Ising triangular-lattice fragment of six spins with a uniform cavity mode

With Pauli matrices X, Y, Z, and no cut-off on the quanta, whose energy is the unit,
H = h + a†a + gV(a + a†), g = 0.3,
h = 0.5(X₁ + X₂ + X₃ + X₄ + X₅ + X₆) + 0.5(Z₁Z₂ + Z₂Z₃ + Z₂Z₆ + Z₃Z₄ + Z₃Z₅ + Z₃Z₆ + Z₄Z₅),
V = X₁ + X₂ + X₃ + X₄ + X₅ + X₆.
Enclose the lowest energy E.

Bounds are rounded outwards (lower ones down, upper ones up). Gaps come from the printed numbers.

h has the lowest level −3.598. With |A|² = A†A, dropping |a + gV|² leaves h − 0.09V² ≥ −6.546, where
V² = 6 + 2(X₁X₂ + X₁X₃ + X₁X₄ + X₁X₅ + X₁X₆ + X₂X₃ + X₂X₄ + X₂X₅ + X₂X₆ + X₃X₄ + X₃X₅ + X₃X₆ + X₄X₅ + X₄X₆ + X₅X₆).
The bound ignores the commutators
C = [h, V] = i(Y₁Z₂ + Z₁Y₂ + Y₂Z₃ + Z₂Y₃ + Y₂Z₆ + Z₂Y₆ + Y₃Z₄ + Z₃Y₄ + Y₃Z₅ + Z₃Y₅ + Y₃Z₆ + Z₃Y₆ + Y₄Z₅ + Z₄Y₅),
D = [V, C] = 4(Y₁Y₂ − Z₁Z₂ + Y₂Y₃ − Z₂Z₃ + Y₂Y₆ − Z₂Z₆ + Y₃Y₄ − Z₃Z₄ + Y₃Y₅ − Z₃Z₅ + Y₃Y₆ − Z₃Z₆ + Y₄Y₅ − Z₄Z₅),
C†C = 14 + 2(X₁X₂ + Y₁Y₃ + Z₁Z₃ + Y₁Y₆ + Z₁Z₆ + X₂X₃ + Y₂Y₃ + Z₂Z₃ + Y₂Y₄ + Z₂Z₄ + Y₂Y₅ + Z₂Z₅ + X₂X₆ + Y₂Y₆ + Z₂Z₆ + X₃X₄ + Y₃Y₄ + Z₃Z₄ + X₃X₅ + Y₃Y₅ + Z₃Z₅ + X₃X₆ + Y₃Y₆ + Z₃Z₆ + X₄X₅ + Y₄Y₅ + Z₄Z₅ + Y₄Y₆ + Z₄Z₆ + Y₅Y₆ + Z₅Z₆) + 2(Y₁Z₂Y₃Z₄ + Y₁Z₂Z₃Y₄ + Z₁Y₂Y₃Z₄ + Z₁Y₂Z₃Y₄ + Y₁Z₂Y₃Z₅ + Y₁Z₂Z₃Y₅ + Z₁Y₂Y₃Z₅ + Z₁Y₂Z₃Y₅ + Y₁Z₂Y₃Z₆ + Y₁Z₂Z₃Y₆ + Z₁Y₂Y₃Z₆ + Z₁Y₂Z₃Y₆ + Y₁Z₂Y₄Z₅ + Y₁Z₂Z₄Y₅ + Z₁Y₂Y₄Z₅ + Z₁Y₂Z₄Y₅ + Y₂Z₃Y₄Z₅ + Y₂Z₃Z₄Y₅ + Z₂Y₃Y₄Z₅ + Z₂Y₃Z₄Y₅ + Y₂Y₃Z₄Z₆ + Y₂Z₃Y₄Z₆ + Z₂Y₃Z₄Y₆ + Z₂Z₃Y₄Y₆ + Y₂Y₃Z₅Z₆ + Y₂Z₃Y₅Z₆ + Z₂Y₃Z₅Y₆ + Z₂Z₃Y₅Y₆ + Y₂Y₄Z₅Z₆ + Y₂Z₄Y₅Z₆ + Z₂Y₄Z₅Y₆ + Z₂Z₄Y₅Y₆ + Y₃Y₄Z₅Z₆ + Y₃Z₄Y₅Z₆ + Z₃Y₄Z₅Y₆ + Z₃Z₄Y₅Y₆).

Eigenstates have ⟨[H, Va]⟩ = ⟨(C − V)a − gV²⟩ = 0. Adding cg times this and its adjoint turns the square into |a + g(1 − c)V − gcC|², and leaves h − g²[(1 + c²)V² − c(1 − c)D + c²C†C]. Its lowest level, a lower bound on E for any c, is at least −6.532 at c = 0.02, −6.527 at 0.03, −6.521 at 0.05, −6.530 at 0.1 and −6.573 at 0.15 (near the best of eleven values tried, 30 ms in all). For c = 0.05 the operator is
h − 0.090225V² + 0.004275D − 0.000225C†C.

The adiabatic bound works with the coordinate q = (a + a†)/2 instead. The zero-point energy of an oscillator of frequency κ gives a†a ≥ (1 − κ²)q² − (1 − κ)/2, and what is left can be minimized at each q. The lowest level of h + 0.6qV is concave in q, so it lies above its chords, and its slope is at most 3.6 in size. At q = −2.4, −2, …, 2.4 it is at least −6.016, −4.672, −3.392, −2.255, −1.554, −2.428, −3.598, −4.893, −6.244, −7.624, −9.021, −10.428, −11.843. With κ = 0.1 the worst piece is −3.393 − 3.5175q + 0.99q² − 0.45, at q ≈ 1.777, so E ≥ −6.968. A finer and wider grid gives −6.967 at κ = 0.1, and a coherent state at q = 1.8 gives E ≤ −6.483.

Ritz gives −4.801 with 1 quantum, −5.474 with 2, −6.145 with 4, −6.473 with 8 and −6.4912971 with 16. From below, E ≥ x if every 64×64 pivot Fₙ = h + n − x − (n + 1)g²VFₙ₊₁⁻¹V is positive, where a completed square shows Fₙ ≥ n/2 for large n. With that and Ritz at 31 quanta, E is in [−6.4912976, −6.4912975] (0.2 s). Relative to the shift from h's level (≈ 2.89) the gaps are 1.9% (square), 1.0% (commutator) and 16% (adiabatic).

uncertified means | h | V² | D | C†C
lowest level at c = 0 | −3.46 | 34.31 | 9.49 | 27.49
at c = 0.05 | −3.44 | 34.52 | 8.89 | 27.58
Ritz state, with ⟨a†a⟩ ≈ 3.1 | −3.40 | 34.81 | 7.90 | 27.91

As g varies, with the lower bounds on the left:
g | square | commutator (c) | adiabatic (κ) | E | coherent state
0.075 | −3.768 | −3.763 (0.1) | −4.045 (0.6) | [−3.758, −3.757] | −3.753
0.15 | −4.295 | −4.280 (0.1) | −4.673 (0.3) | [−4.262, −4.261] | −4.253
0.225 | −5.213 | −5.192 (0.1) | −5.619 (0.15) | [−5.164, −5.163] | −5.154
0.3 | −6.546 | −6.521 (0.05) | −6.967 (0.1) | [−6.492, −6.491] | −6.483
0.45 | −10.478 | −10.456 (0.03) | −10.923 (0.05) | [−10.433, −10.432] | −10.429
0.6 | −16.082 | −16.066 (0.02) | −16.547 (0) | [−16.049, −16.048] | −16.038